Weighted clusters for the spin-1/2 ring-exchange model on the pendant-spin Shastry–Sutherland lattice, J = (1, 1, 1), K = 0.2

Spins 1/2 sit on the infinite Shastry–Sutherland lattice with one extra site hanging from every site. Its 2D cell has eight sites (A1 to A4, B1 to B4), and A2(−1,0) is A2 shifted by (−1,0) cells. Each cell's 14 bonds form three symmetry classes:
class 1, J₁ = 1: A1–A2, A1–A2(−1,0), A1–A4, A1–A4(0,1), A2–A3, A2–A3(0,1), A3–A4, A3–A4(1,0) (making a connected net)
class 2, J₂ = 1: A1–A3(−1,1), A2–A4 (making dimers)
class 3, J₃ = 1: A1–B4, A2–B3, A3–B1, A4–B2 (to the pendant sites, making dimers)
H = Σ J Sᵢ·Sⱼ + K Σ R counts each bond once, with K = 0.2 and ħ = 1. Each cell has a term R on the rings A1–A2(−1,0)–A3(−1,0)–A4 and A1–A2–A3(0,1)–A4(0,1). It is the cyclic permutation of the four spins plus its inverse. Bound the ground-state energy per site, e.

Bounds are rounded outwards (lower ones down, upper ones up). Unless stated otherwise, gaps and percentages come from the printed numbers.

Let c₁, c₂, c₃ be the means of ⟨S·S⟩ over each class and r that of ⟨R⟩ over the rings. Then e = c₁ + 0.25 c₂ + 0.5 c₃ + 0.05 r. One bond has S·S = −3/4, 1/4 at total spin 0, 1, with levels −0.75, 0.25. R lies between −2 and 2. Term by term, e ≥ −(7/4) × 0.75 − (1/4) × 0.4 = −1.4125.

Any state bounds e from above. These repeat a unit along the given cell vectors, perhaps with commuting or disjoint gates on top, so that interval arithmetic can evaluate them on the infinite lattice.
optimized unit | repeated by | e ≤
eight unentangled spins | (1,0) (0,1) | −0.3125 + 10⁻⁶
one 16-site cluster | (1,0) (0,2) | −0.4438
one 16-site cluster joined by two 4-site gates | (1,0) (0,2) | −0.4576

For Anderson's cluster bound, spread one cell's total couplings, 8 for c₁, 2 for c₂, 4 for c₃ and 0.4 for r, over the matching terms in a cluster, to make an operator W. Averaged over its symmetry copies, ⟨W⟩ = 8e in the ground state, so e ≥ λ/8 for its lowest eigenvalue λ. The weights can be tuned, and other terms added with weights that cancel over equivalent places, since neither changes that average. These are five of 36 clusters tried with tuned weights, each the best trade-off of bound and simplicity in its size range, except IV, picked as a weaker contrast:
I, a class-1 bond with six of its nine neighbours: A1, A2, A4, A3(0,1), A4(0,1), A3, A1(1,0), B3
II, A1 with its six neighbours and three further sites: A1, A3(−1,1), B4, A2, A4, A3, A2(−1,0), A4(0,1), A3(−1,0), A3(0,1)
III, a class-1 bond with its nine neighbours and two further sites: A1, A2, A4, A3(0,1), A4(0,1), A3, A3(−1,1), A1(1,0), A2(−1,0), B3, B4, A3(−1,0), A1(0,−1)
IV, a triangle with nine of its eleven neighbours and one further site: A1, A2, A4, A3, B4, A3(−1,1), A2(−1,0), A4(0,1), A3(−1,0), A3(0,1), A1(1,0), A1(0,−1), A1(1,−1)
V, a class-2 bond with its eight neighbours and six further sites: A1, A3(−1,1), A2(−1,0), A4(0,1), B4, B1(−1,1), A2(0,1), A4(−1,0), A2, A4, A2(−1,1), A4(−1,1), A1(−1,0), A1(0,1), A3(−1,0), A3(0,1)

The table has certified lower bounds on e, with the number of free weights in brackets. The gap is from a row's best bound to the best trial state's energy, relative to 0.4701, that state's depth below the infinite-temperature energy 0.0125.
cluster | sites | bonds by class | equal weights | tuned weights | added pair terms | added four-site terms | gap | seconds
I | 8 | 8+2+1 | −0.7273 | −0.5356 (8) | −0.5230 (16) | −0.5161 (77) | 12% | 0.5
II | 10 | 12+2+1 | −0.6985 | −0.5233 (6) | −0.5170 (12) | −0.5105 (54) | 11% | 1
III | 13 | 14+4+2 | −0.6544 | −0.5163 (18) | −0.5086 (56) | not run | 11% | 16
IV | 13 | 14+5+1 | −0.7078 | −0.5233 (9) | −0.5162 (24) | not run | 12% | 7
V | 16 | 20+5+2 | −0.6750 | −0.5167 (6) | −0.5119 (14) | not run | 12% | 31
On III, tuned weights close 70% of the gap from −0.6544 and added pair terms 3.9%. The 10 sites of II beat the 13 of IV by 0.0057.

Number the sites of V from 1 to 16. Each row's terms share its weight evenly.
for | terms | equal weight | mean in a ground state of that W | tuned weight
c₁ | 1–3, 1–4, 2–3, 2–4 | 1.6 | −0.053 | 4.11
c₁ | 1–9, 1–10, 2–11, 2–12 | 1.6 | −0.018 | 3.84
c₁ | 3–13, 3–15, 4–14, 4–16 | 1.6 | −0.455 | 0
c₁ | 7–14, 7–16, 8–13, 8–15 | 1.6 | −0.435 | 0.01
c₁ | 9–16, 10–15, 11–14, 12–13 | 1.6 | −0.267 | 0.04
c₂ | 1–2 | 0.4 | −0.031 | 1.44
c₂ | 3–8, 4–7 | 0.8 | 0.239 | 0
c₂ | 9–10, 11–12 | 0.8 | −0.602 | 0.56
c₃ | 1–5, 2–6 | 4 | −0.731 | 4
r | 1–3–15–10, 1–9–16–4, 13–3–2–12, 14–11–2–4 | 0.4 | −0.518 | 0.4
Equal weights let c₁ be −0.455 on 3–13 but −0.018 on the equivalent 1–9. Tuning gives these two terms the weights 0 and 0.96, and both means become −0.214 in a mixture of the tuned W's lowest states. For total Sᶻ = 0, 1, 2, 3, 4, W's lowest levels are −4.1352, −4.1352, −4.1352, −4.1352, −4.1335, and no other sector goes below the least of them. With these rounded weights, interval Cholesky factorization proves W ≥ −4.1353, so e ≥ −0.5170. The table's −0.5167 comes from a separate certificate, with the weights tuned to seven decimals.

That optimum still tells apart operators that the lattice makes equivalent. Added terms equalize the sets (a), (b) and (c) in turn, each the best of up to four tried, using five of the eight further free weights.
set | added terms | mean just before its turn | weight
(a) | S·S on 1–13, 1–14, 2–15, 2–16 | 0.060 | −0.2
(a) | S·S on 3–9, 3–11, 4–10, 4–12 | 0.132 | 0.21
(a) | S·S on 7–9, 7–11, 8–10, 8–12 | −0.026 | −0.01
(b) | S·S on 1–15, 1–16, 2–13, 2–14 | 0.118 | −0.5
(b) | S·S on 3–10, 3–12, 4–9, 4–11 | 0.174 | 0.5
(c) | S·S on 1–7, 1–8, 2–7, 2–8 | −0.015 | −0.1
(c) | S·S on 1–11, 1–12, 2–9, 2–10 | 0.005 | 0.31
(c) | S·S on 9–15, 10–16, 11–13, 12–14 | −0.153 | −0.21
The ten earlier weights are now 4.22, 3.85, −0.05, 0.01, −0.03, 1.68, −0.03, 0.35, 4, 0.4. With this rounding, W ≥ −4.0991, so e ≥ −0.5124, a gain of 0.0046. With unrounded weights, the three steps bring 28%, 29% and 43% of the gain. The table's −0.5119 comes from a separate certificate, with all 14 free weights tuned to seven decimals.

The best lower bound is the table's entry for III with added pair terms, whose certificate isn't printed. So −0.5086 ≤ e ≤ −0.4576, which is 0.1451 to 0.1961 below the unentangled state's −0.3125. Diagonalizing 16 sites with periods (1,1) (1,−1) gives an uncertified −0.4822.
uncertified mean | optimum of cluster III | best trial state | difference × coefficient in e
c₁ | −0.1841 | −0.2042 | −0.0201
c₂ | −0.0868 | 0.0871 | 0.0435
c₃ | −0.5511 | −0.5448 | 0.0032
r | −0.5440 | −0.0575 | 0.0243
The last column adds up to 0.0509, which differs from cluster III's gap of 0.0510 owing to rounding.

Retuning cluster III, without added terms, at other values of K gives these bounds, beside its uncertified means:
K | e ≥ | c₁ | c₂ | c₃ | r
−0.4 | −0.5497 | −0.21 | −0.05 | −0.49 | 0.84
−0.2 | −0.5160 | −0.22 | −0.02 | −0.54 | 0.50
0 | −0.5019 | −0.22 | −0.01 | −0.57 | 0.004
0.4 | −0.5499 | −0.20 | −0.07 | −0.50 | −0.82
0.6 | −0.5964 | −0.19 | −0.10 | −0.45 | −1.02
1 | −0.7118 | −0.19 | −0.12 | −0.36 | −1.25
Used as a trial state at another K, the original ground state has energy e + (0.25 r)(K − 0.2), which can't be below that row's bound. Since e ≤ −0.4576, K = 1 gives r ≥ (−0.7118 + 0.4576)/0.2 ≥ −1.271 and K = −0.2 gives r ≤ (−0.5160 + 0.4576)/(−0.1) ≤ 0.584.